Charge transfer with four strictly correlated electrons on 9 sites of a triangular lattice

A finite lattice model has four electrons, at most two per site. Along two unit vectors at 60°, the sites are A (1,0), B (0,1), C (1,1), D (8,0), E (7,1), F (8,1), G (7,2), H (6,3), J (5,4):

   A             D
  B C           E F
                 G
                H
               J

The screened pair energy 120 exp(−r/3)/r is rounded to w = 86, 39, 31, 19, 15, 10, 3, 3, 2, 2, 2, 2, 2, 1, 1 at squared distances r² = 1, 3, 4, 7, 9, 13, 36, 37, 39, 43, 48, 49, 52, 57, 64. A pair on one site has w = 130. For 0 ≤ x ≤ 0.9 the mean occupations are ρ = A 1 − x, B 1 − x, C 0.9 − x, D 0.1 + x, E 0.3, F x, G 0.1 + x, H 0.3, J 0.3. A plan is a mixture of configurations (lists of occupied sites) with these means, and V(x) is the least mean repulsion of any plan.

The pair energies are
    A   B   C   D   E   F   G   H   J
A 130  86  86   2   2   1   2   2   2
B     130  86   1   2   1   1   2   2
C         130   2   3   2   2   2   3
D             130  86  86  39  19  10
E                 130  86  86  39  19
F                     130  86  31  15
G                         130  86  31
H                             130  86
J                                 130

Lower bounds. For a potential u on the sites, let c be the least of repulsion minus summed u over the 414 configurations. Averaging over a plan gives V(x) ≥ c + Σ u_i ρ_i(x), a line of slope u_D + u_F + u_G − u_A − u_B − u_C. Each u below is optimal at the stated x, and a configuration that attains c is in brackets.
1. At x = 0, u = (161, 160, 162, 0, 10, 4, 8, 9, 10) has c = 265 − 493 = −228 (ABCE) and Σuρ = 476.3 − 471x, so V ≥ 248.3 − 471x.
2. At x = 0.9, u = (2, 0, 3, 205, 252, 255, 252, 133, 53) has c = 216 − 714 = −498 (ADFG) and Σuρ = 181.8 + 707x, so V ≥ −316.2 + 707x.
3. Lines 1 and 2 cross at x ≈ 0.48, where u = (47, 45, 47, 64, 84, 110, 91, 36, 0) has c = 131 − 247 = −116 (ABDG) and Σuρ = 185.8 + 126x, so V ≥ 69.8 + 126x.
4. Lines 1 and 3 cross at x ≈ 0.30, where u = (152, 151, 152, 20, 37, 31, 35, 16, 0) has c = 265 − 492 = −227 (ABCE) and Σuρ = 461.2 − 369x, so V ≥ 234.2 − 369x.
5. Lines 2 and 3 cross at x ≈ 0.66, where u = (2, 0, 3, 164, 184, 183, 180, 105, 53) has c = 217 − 530 = −313 (ADEG) and Σuρ = 141.7 + 522x, so V ≥ −171.3 + 522x.
6. Lines 1 and 4 cross at x ≈ 0.14, where u = (152, 151, 153, 0, 10, 4, 8, 9, 1) has c = 265 − 466 = −201 (ABCE) and Σuρ = 447.5 − 444x, so V ≥ 246.5 − 444x.
7. Lines 3 and 4 cross at x ≈ 0.33, where u = (47, 46, 47, 40, 68, 58, 46, 20, 0) has c = 131 − 179 = −48 (ABDG) and Σuρ = 170.3 + 4x, so V ≥ 122.3 + 4x.
8. Lines 3 and 5 cross at x ≈ 0.61, where u = (46, 44, 47, 111, 131, 130, 127, 52, 0) has c = 133 − 331 = −198 (ACDG) and Σuρ = 211 + 231x, so V ≥ 13 + 231x.
9. Lines 2 and 5 cross at x ≈ 0.78, where u = (2, 0, 3, 188, 208, 207, 204, 129, 53) has c = 217 − 602 = −385 (ADEG) and Σuρ = 160.9 + 594x, so V ≥ −224.1 + 594x.
10. Lines 4 and 6 cross at x ≈ 0.16, where u = (152, 151, 153, 0, 17, 11, 15, 16, 1) has c = 265 − 473 = −208 (ABCE) and Σuρ = 452.4 − 430x, so V ≥ 244.4 − 430x.
11. Lines 3 and 7 cross at x ≈ 0.43, where u = (47, 46, 47, 59, 84, 74, 59, 36, 0) has c = 131 − 211 = −80 (ABDG) and Σuρ = 183.1 + 52x, so V ≥ 103.1 + 52x.
12. Lines 3 and 8 cross at x ≈ 0.54, where u = (46, 44, 47, 84, 104, 130, 111, 36, 0) has c = 133 − 288 = −155 (ACDG) and Σuρ = 193.8 + 188x, so V ≥ 38.8 + 188x.
13. Lines 2 and 9 cross at x ≈ 0.82, where u = (2, 0, 3, 188, 235, 238, 235, 133, 53) has c = 216 − 663 = −447 (ADFG) and Σuρ = 173.3 + 656x, so V ≥ −273.7 + 656x.
14. Lines 4 and 10 cross at x ≈ 0.17, where u = (151, 150, 152, 19, 36, 30, 34, 15, 0) has c = 265 − 489 = −224 (ABCE) and Σuρ = 458.4 − 370x, so V ≥ 234.4 − 370x.

Upper bounds. At both ends, and wherever the highest line changes, a plan attains it:
x = 0: 0.3 ABCE + 0.3 ABCH + 0.2 ABCJ + 0.1 ABCG + 0.1 ABDJ costs 0.3·265 + 0.3·264 + 0.2·265 + 0.1·263 + 0.1·103 = 248.3.
Lines 1 and 6, x = 1.8/27 = 1/15: 0.3 ABCH + 7/30 ABCE + 1/6 ABCG + 0.1 ABDJ + 1/15 ABEJ + 1/15 ACFJ + 1/15 BCDJ costs 0.3·264 + (7/30)·265 + (1/6)·263 + 0.1·103 + (1/15)·113 + (1/15)·109 + (1/15)·104 = 216.9.
Lines 6 and 10, x = 2.1/14 = 0.15: 0.25 ABCG + 0.15 ABCE + 0.15 ABEJ + 0.15 BCDH + 0.1 ABFJ + 0.1 ACDH + 0.05 ABCH + 0.05 ACFJ costs 0.25·263 + 0.15·265 + 0.15·113 + 0.15·112 + 0.1·107 + 0.1·113 + 0.05·264 + 0.05·109 = 179.9.
Lines 10 and 14, x = 10/60 = 1/6: 4/15 ABCG + 1/6 ABEJ + 1/6 BCDH + 2/15 ABCE + 0.1 ABFJ + 0.1 ACDH + 1/30 ACFH + 1/30 ACFJ costs (4/15)·263 + (1/6)·113 + (1/6)·112 + (2/15)·265 + 0.1·107 + 0.1·113 + (1/30)·124 + (1/30)·109 = 2591/15.
Lines 14 and 4, x = 0.2: 0.2 ABCG + 0.2 ABEJ + 0.1 ABCE + 0.1 ABFJ + 0.1 ACDH + 0.1 ACFH + 0.1 BCDG + 0.1 BCDH costs 0.2·263 + 0.2·113 + 0.1·265 + 0.1·107 + 0.1·113 + 0.1·124 + 0.1·131 + 0.1·112 = 160.4.
Lines 4 and 7, x = 111.9/373 = 0.3: 0.3 ABEJ + 0.3 ACFH + 0.3 BCDG + 0.1 ABDG costs 0.3·113 + 0.3·124 + 0.3·131 + 0.1·131 = 123.5.
Lines 7 and 11, x = 19.2/48 = 0.4: 0.3 BCDG + 0.2 ACFH + 0.2 AEFJ + 0.1 ABDG + 0.1 ABEH + 0.1 BDGJ costs 0.3·131 + 0.2·124 + 0.2·125 + 0.1·131 + 0.1·133 + 0.1·84 = 123.9.
Lines 11 and 3, x = 33.3/74 = 0.45: 0.3 BCDG + 0.15 ACFH + 0.15 AEFH + 0.15 AEFJ + 0.15 BDGJ + 0.1 ABDG costs 0.3·131 + 0.15·124 + 0.15·161 + 0.15·125 + 0.15·84 + 0.1·131 = 126.5.
Lines 3 and 12, x = 31/62 = 0.5: 0.3 BCDG + 0.2 AEFH + 0.2 BDGJ + 0.1 ACFG + 0.1 ADFH + 0.1 AEFJ costs 0.3·131 + 0.2·161 + 0.2·84 + 0.1·179 + 0.1·141 + 0.1·125 = 132.8.
Lines 12 and 8, x = 25.8/43 = 0.6: 0.3 AEFH + 0.3 BDGJ + 0.2 CDFG + 0.1 ACDG + 0.1 BDFG costs 0.3·161 + 0.3·84 + 0.2·217 + 0.1·133 + 0.1·214 = 151.6.
Lines 8 and 5, x = 184.3/291 = 19/30: 4/15 AEFH + 7/30 BDGJ + 0.2 CDFG + 2/15 BDFG + 1/15 ADGJ + 1/30 ADFH + 1/30 CDEG + 1/30 CDGG costs (4/15)·161 + (7/30)·84 + 0.2·217 + (2/15)·214 + (1/15)·86 + (1/30)·141 + (1/30)·218 + (1/30)·214 = 159.3.
Lines 5 and 9, x = 52.8/72 = 11/15: 0.3 DFGJ + 1/6 AEFH + 2/15 BDFG + 2/15 BDGG + 2/15 CDEG + 0.1 ADFH + 1/30 CDFH costs 0.3·267 + (1/6)·161 + (2/15)·214 + (2/15)·211 + (2/15)·218 + 0.1·141 + (1/30)·142 = 211.5.
Lines 9 and 13, x = 49.6/62 = 0.8: 0.3 DFGJ + 0.2 DEFH + 0.1 ADFG + 0.1 AEFH + 0.1 BDFG + 0.1 BDGG + 0.1 CDGG costs 0.3·267 + 0.2·347 + 0.1·216 + 0.1·161 + 0.1·214 + 0.1·211 + 0.1·214 = 251.1.
Lines 13 and 2, x = 42.5/51 = 5/6: 0.3 DFGJ + 7/30 DEFH + 0.1 ADFG + 0.1 BDGG + 1/15 AEFG + 1/15 BDFG + 1/15 CDGG + 1/15 DFGH costs 0.3·267 + (7/30)·347 + 0.1·216 + 0.1·211 + (1/15)·263 + (1/15)·214 + (1/15)·214 + (1/15)·347 = 8189/30.
x = 0.9: 0.3 DFGJ + 0.2 DEFH + 0.1 AEFG + 0.1 BDFG + 0.1 DDGG + 0.1 DFGG + 0.1 DFGH costs 0.3·267 + 0.2·347 + 0.1·263 + 0.1·214 + 0.1·416 + 0.1·466 + 0.1·347 = 320.1.
Mixing neighbouring plans attains it in between, so V is exact throughout. Its greatest sag below its end-to-end chord is 157.7, and relative to that the largest gap was 68% with 2 lines, 14% with 3 or 4, 7.6% with 5 or 6, 4.5% with 7, 2.3% with 8, 1.6% with 9 to 11, 0.59% with 12 and 0.021% with 13.

At a kink two potentials are optimal, so their difference stops a combination of counts n from fluctuating:
x | slope | in every optimal plan
1/15 | −471 → −444 | n(ABCJ) = 3
0.15 | −444 → −430 | n(EFGH) = 1
1/6 | −430 → −370 | n(DEFG) = 1
0.2 | −370 → −369 | n(CJ) = 1
0.3 | −369 → 4 | 136n(E) + 132n(F) + 125n(D) + 116n(G) + 109n(H) + 105n(J) = 241, and also n(ABC) = 2
0.4 | 4 → 52 | 19n(D) + 16n(EFH) + 13n(G) = 32, and also n(ABCJ) = 2
0.45 | 52 → 126 | 36n(F) + 32n(G) + 5n(D) − n(B) = 36, and also n(DF) = 1
0.5 | 126 → 188 | 21n(AB) + 20n(CHJ) = 41
0.6 | 188 → 231 | 27n(DE) + 16n(GH) = 43
19/30 | 231 → 522 | n(ABC) = 1
11/15 | 522 → 594 | n(ABCJ) = 1
0.8 | 594 → 656 | 31n(FG) + 27n(E) + 4n(H) = 62, and also n(EFG) = 2
5/6 | 656 → 707 | n(DEFG) = 3
For any bias b between −369 and 4, V(x) − bx is least at x = 0.3.